A one-dimensional mixture of four Bose gases and one Fermi gas with contact repulsion

Spinless particles fill an infinite line, with ħ = 1, total density 1 and pair potentials λc δ(x − x′). We bound the ground-state energy per particle, E, at λ = 0.02, 0.1, 1 and 5.

Species | Density | Mass | c with A | c with B | c with C | c with D | c with E
A (boson) | 0.1 | 1 | 2 | 1 | 2 | 2 | 0
B (boson) | 0.1 | 0.5 | 1 | 6 | 4 | 0 | 0
C (boson) | 0.4 | 1 | 2 | 4 | 6 | 3 | 1
D (boson) | 0.2 | 4 | 2 | 0 | 3 | 4 | 2
E (fermion) | 0.2 | 2 | 0 | 0 | 1 | 2 | –

Bounds on E and e(γ) are rounded outwards (lower ones down, upper ones up). Gaps come from the printed numbers.

A Lieb–Liniger gas of density n, inverse mass μ and coupling g has the energy density μn³e(γ)/2, with γ = g/(μn). Here e rises from γ at weak coupling to π²/3, and is enclosed from its integral equation, at the unrounded γ. The lowest state of any symmetry is bosonic, so this is a lower bound for any set of species that share μ and g. Split H into such pieces, where the μ's of those that hold a species add to at most its 1/mass, and the g's of those that hold a pair to at most its λc. The pieces' energies add to a lower bound. Like fermions never meet, so their coupling counts as ∞.

λ | Piece | n | μ | g | γ | e(γ) ≥ | Energy
0.02 | ACD | 0.7 | 0.19 | 0.04 | 0.301 | 0.2365 | 0.00771
0.02 | CDE | 0.8 | 0.042 | 0.02 | 0.595 | 0.4230 | 0.00455
0.02 | BC | 0.5 | 0.768 | 0.06 | 0.156 | 0.1316 | 0.00632
0.02 | DE | 0.4 | 0.0175 | 0.02 | 2.86 | 1.313 | 0.00074
0.02 | B | 0.1 | 1.232 | 0.06 | 0.487 | 0.3579 | 0.00022
0.02 | E | 0.2 | 0.4405 | ∞ | ∞ | 3.289 | 0.00580
So E ≥ 0.0253. Unused coupling: AB 0.02, BC 0.02.
0.1 | ABC | 0.6 | 0.19 | 0.071 | 0.623 | 0.4390 | 0.00901
0.1 | ACD | 0.7 | 0.13 | 0.129 | 1.42 | 0.8281 | 0.01846
0.1 | CDE | 0.8 | 0.093 | 0.1 | 1.34 | 0.7969 | 0.01897
0.1 | BC | 0.5 | 0.587 | 0.3 | 1.02 | 0.6499 | 0.02384
0.1 | DE | 0.4 | 0.027 | 0.1 | 9.26 | 2.255 | 0.00195
0.1 | B | 0.1 | 1.223 | 0.229 | 1.87 | 1.005 | 0.00061
0.1 | E | 0.2 | 0.38 | ∞ | ∞ | 3.289 | 0.00500
So E ≥ 0.0778. Unused coupling: AB 0.029, AD 0.071, BC 0.029, CD 0.071, DD 0.071.
1 | ABC | 0.6 | 0.29 | 1 | 5.75 | 1.8834 | 0.05899
1 | ACD | 0.7 | 0.093 | 1 | 15.4 | 2.5855 | 0.04124
1 | CDE | 0.8 | 0.157 | 1 | 7.96 | 2.1426 | 0.08612
1 | BC | 0.5 | 0.46 | 3 | 13.0 | 2.4878 | 0.07152
1 | B | 0.1 | 1.25 | 2 | 16.0 | 2.6084 | 0.00163
1 | E | 0.2 | 0.343 | ∞ | ∞ | 3.2898 | 0.00451
So E ≥ 0.264. Unused coupling: AD 1, CD 1, DD 2, DE 1.
5 | ABC | 0.6 | 0.6 | 5 | 13.9 | 2.526 | 0.1637
5 | CDE | 0.8 | 0.25 | 4.2 | 21.0 | 2.747 | 0.1758
5 | AC | 0.5 | 0.0053 | 1.3 | 491 | 3.263 | 0.0011
5 | BC | 0.5 | 0.049 | 12 | 490 | 3.263 | 0.0100
5 | CE | 0.6 | 0.093 | 0.8 | 14.3 | 2.545 | 0.0256
5 | A | 0.1 | 0.3947 | 3.7 | 93.7 | 3.153 | 0.0006
5 | B | 0.1 | 1.351 | 13 | 96.2 | 3.157 | 0.0021
5 | C | 0.4 | 0.0027 | 6.7 | 6200 | 3.287 | 0.0003
5 | E | 0.2 | 0.157 | ∞ | ∞ | 3.289 | 0.0021
So E ≥ 0.381. Unused coupling: AC 3.7, AD 10, BC 3, CD 10.8, DD 15.8, DE 5.8.

From above, a group of species shares one Lieb–Liniger wavefunction, with μ averaged over its particles and g over its pairs. Groups that overlap are independent, and add the mean field λc n n′ for each two of their species. Separate domains divide the line; n is then the density inside one, and its energy is weighted by its share.

λ | Group | Domain (share) | n | μ | g | γ | e(γ) ≤ | Energy
0.02 | A | 1 (1) | 0.1 | 1 | 0.04 | 0.400 | 0.3030 | 0.00015
0.02 | B | 1 (1) | 0.1 | 2 | 0.12 | 0.600 | 0.4259 | 0.00043
0.02 | CD | 1 (1) | 0.6 | 0.75 | 4/45 | 0.198 | 0.1628 | 0.01319
0.02 | E | 1 (1) | 0.2 | 0.5 | ∞ | ∞ | 3.290 | 0.00658
Mean field adds 0.00900, so E ≤ 0.0294.
0.1 | A | 1 (0.75) | 2/15 | 1 | 0.2 | 1.50 | 0.8624 | 0.00077
0.1 | C | 1 (0.75) | 8/15 | 1 | 0.6 | 1.13 | 0.6990 | 0.03977
0.1 | E | 1 (0.75) | 4/15 | 0.5 | ∞ | ∞ | 3.290 | 0.01170
0.1 | B | 2 (0.25) | 0.4 | 2 | 0.6 | 0.750 | 0.5103 | 0.00816
0.1 | D | 2 (0.25) | 0.8 | 0.25 | 0.4 | 2.00 | 1.051 | 0.01682
Mean field adds 0.02133, so E ≤ 0.0986.
1 | AC | 1 (0.76) | 25/38 | 1 | 4.56 | 6.93 | 2.035 | 0.2202
1 | E | 1 (0.76) | 5/19 | 0.5 | ∞ | ∞ | 3.290 | 0.0114
1 | B | 2 (0.24) | 5/12 | 2 | 6 | 7.20 | 2.065 | 0.0359
1 | D | 2 (0.24) | 5/6 | 0.25 | 4 | 19.2 | 2.705 | 0.0470
Mean field adds 0.1053, so E ≤ 0.420.
5 | A | 1 (0.24) | 5/12 | 1 | 10 | 24.0 | 2.8066 | 0.0244
5 | E | 1 (0.24) | 5/6 | 0.5 | ∞ | ∞ | 3.2899 | 0.1142
5 | B | 2 (0.22) | 5/11 | 2 | 30 | 33.0 | 2.9261 | 0.0605
5 | D | 2 (0.22) | 10/11 | 0.25 | 20 | 88.0 | 3.1454 | 0.0650
5 | C | 3 (0.54) | 20/27 | 1 | 30 | 40.5 | 2.9884 | 0.3279
So E ≤ 0.592.

Method | λ = 0.02 | λ = 0.1 | λ = 1 | λ = 5
E ≥, pieces of one species (0.05 s per λ) | 0.0156 | 0.0381 | 0.096 | 0.114
E ≥, pieces of up to two species (0.1 s) | 0.0220 | 0.0655 | 0.209 | 0.288
E ≥, pieces of up to three species (0.2 s) | 0.0253 | 0.0778 | 0.264 | 0.381
E ≥, pieces of up to four species (0.2 s) | 0.0253 | 0.0778 | 0.264 | 0.381
E ≥, pieces of up to five species (0.2 s) | 0.0253 | 0.0778 | 0.264 | 0.381
E ≤, all independent | 0.0295 | 0.1072 | 0.787 | 3.565
E ≤, one group | 1.3982 | 1.3982 | 1.399 | 1.399
E ≤, all apart | 0.0813 | 0.2266 | 0.761 | 1.099
E ≤, best grouping | 0.0294 | 0.0986 | 0.420 | 0.592
best gap/upper bound | 14% | 21% | 37% | 36%